Squares of differential operators for a quartic dispersion

(a) On the line, with p = −i d/dx, let H = p⁴ + 2px²p + (1/2)x⁴ + 3x². Enclose E₀, the infimum of ⟨H⟩.
(b) As in (a), with H = p⁴ + 3px²p + (1/2)x⁴ + 3x².
(c) As in (a), with H = p⁴ + 4px²p + (1/2)x⁴ + 3x².

Bounds are rounded outwards (lower ones down, upper ones up). Gaps and percentages come from the rounded numbers as printed.

(a) H is real, so take ψ real. Products are reduced by parts: ∫fψψ′ = −½∫f′ψ², ∫fψ′ψ″ = −½∫f′ψ′² and ∫fψψ″ = ∫(½f″ψ² − fψ′²).

The squares
  ‖ψ″ − (7/10)x²ψ + ψ‖² = ⟨p⁴ + (7/5)px²p − 2p² + (49/100)x⁴ − (7/5)x² − 2/5⟩
  (1/100)‖x²ψ‖² = ⟨(1/100)x⁴⟩
  (3/5)‖xψ′‖² = ⟨(3/5)px²p⟩
  2‖ψ′ + (29/20)xψ‖² = ⟨2p² + (841/200)x² − 29/10⟩
  (39/200)‖xψ‖² = ⟨(39/200)x²⟩
add up to ⟨H − 33/10⟩, so E₀ ≥ 33/10 = 3.3.

Mixing xψ′ into the squares does better:
  ‖ψ″ + (7/10)x²ψ + (9/5)xψ′ + (11/10)ψ‖² = ⟨p⁴ + (46/25)px²p − 4p² + (49/100)x⁴ − (56/25)x² + 63/100⟩
  (1/100)‖x²ψ + 4xψ′ + 3ψ‖² = ⟨(4/25)px²p + (1/100)x⁴ − (3/50)x² − 3/100⟩
  4‖ψ′ + (23/20)xψ‖² = ⟨4p² + (529/100)x² − 23/5⟩
  (1/100)‖xψ‖² = ⟨(1/100)x²⟩
These add up to ⟨H − 4⟩, so E₀ ≥ 4.

The state e^(−3x²/5) has ⟨p⁴⟩ = 27/25, ⟨px²p⟩ = 3/4, ⟨x⁴⟩ = 25/48 and ⟨x²⟩ = 5/12, so E₀ ≤ 27/25 + 3/2 + 25/96 + 5/4 = 9817/2400 < 4.091.

So 4.000 ≤ E₀ ≤ 4.091, a gap of 3.0% of the height above the least value of H's Weyl symbol (3.08). Numerically (uncertified) E₀ ≈ 4.0766. On the same scale the lower bounds 3.300 and 4.000 miss it by 25% and 2.5%, and the upper by 0.47%.

(b) The squares
  ‖ψ″ − (7/10)x²ψ + ψ‖² = ⟨p⁴ + (7/5)px²p − 2p² + (49/100)x⁴ − (7/5)x² − 2/5⟩
  (1/100)‖x²ψ‖² = ⟨(1/100)x⁴⟩
  (8/5)‖xψ′‖² = ⟨(8/5)px²p⟩
  2‖ψ′ + (29/20)xψ‖² = ⟨2p² + (841/200)x² − 29/10⟩
  (39/200)‖xψ‖² = ⟨(39/200)x²⟩
add up to ⟨H − 33/10⟩, so E₀ ≥ 33/10 = 3.3.

The state e^(−5x²/8) has ⟨p⁴⟩ = 75/64, ⟨px²p⟩ = 3/4, ⟨x⁴⟩ = 12/25 and ⟨x²⟩ = 2/5, so E₀ ≤ 75/64 + 9/4 + 6/25 + 6/5 = 7779/1600 < 4.862.

So 3.300 ≤ E₀ ≤ 4.862, a gap of 47% of the height above the least value of H's Weyl symbol (3.30). Numerically (uncertified) E₀ ≈ 4.7978. On the same scale the lower bound misses it by 45%, and the upper by 1.9%.

(c) The squares
  ‖ψ″ − (7/10)x²ψ + ψ‖² = ⟨p⁴ + (7/5)px²p − 2p² + (49/100)x⁴ − (7/5)x² − 2/5⟩
  (1/100)‖x²ψ‖² = ⟨(1/100)x⁴⟩
  (13/5)‖xψ′‖² = ⟨(13/5)px²p⟩
  2‖ψ′ + (29/20)xψ‖² = ⟨2p² + (841/200)x² − 29/10⟩
  (39/200)‖xψ‖² = ⟨(39/200)x²⟩
add up to ⟨H − 33/10⟩, so E₀ ≥ 33/10 = 3.3.

Mixing xψ′ into the squares does better:
  ‖ψ″ + (7/10)x²ψ + (23/10)xψ′ + (7/5)ψ‖² = ⟨p⁴ + (389/100)px²p − (51/10)p² + (49/100)x⁴ − (287/100)x² + 7/50⟩
  (1/100)‖x²ψ + (7/3)xψ′ − (4/3)ψ‖² = ⟨(49/900)px²p + (1/100)x⁴ − (29/300)x² + 11/225⟩
  (1/18)‖xψ′ + (4/5)ψ‖² = ⟨(1/18)px²p − 2/225⟩
  (51/10)‖ψ′ + (55/51)xψ‖² = ⟨(51/10)p² + (605/102)x² − 11/2⟩
  (3/85)‖xψ‖² = ⟨(3/85)x²⟩
These add up to ⟨H − 133/25⟩, so E₀ ≥ 133/25 = 5.32.

The state e^(−x²/2) has ⟨p⁴⟩ = 3/4, ⟨px²p⟩ = 3/4, ⟨x⁴⟩ = 3/4 and ⟨x²⟩ = 1/2, so E₀ ≤ 3/4 + 3 + 3/8 + 3/2 = 45/8 < 5.63.

So 5.32 ≤ E₀ ≤ 5.63, a gap of 8.9% of the height above the least value of H's Weyl symbol (3.49). Numerically (uncertified) E₀ ≈ 5.493. On the same scale the lower bounds 3.30 and 5.32 miss it by 63% and 5.0%, and the upper by 3.9%.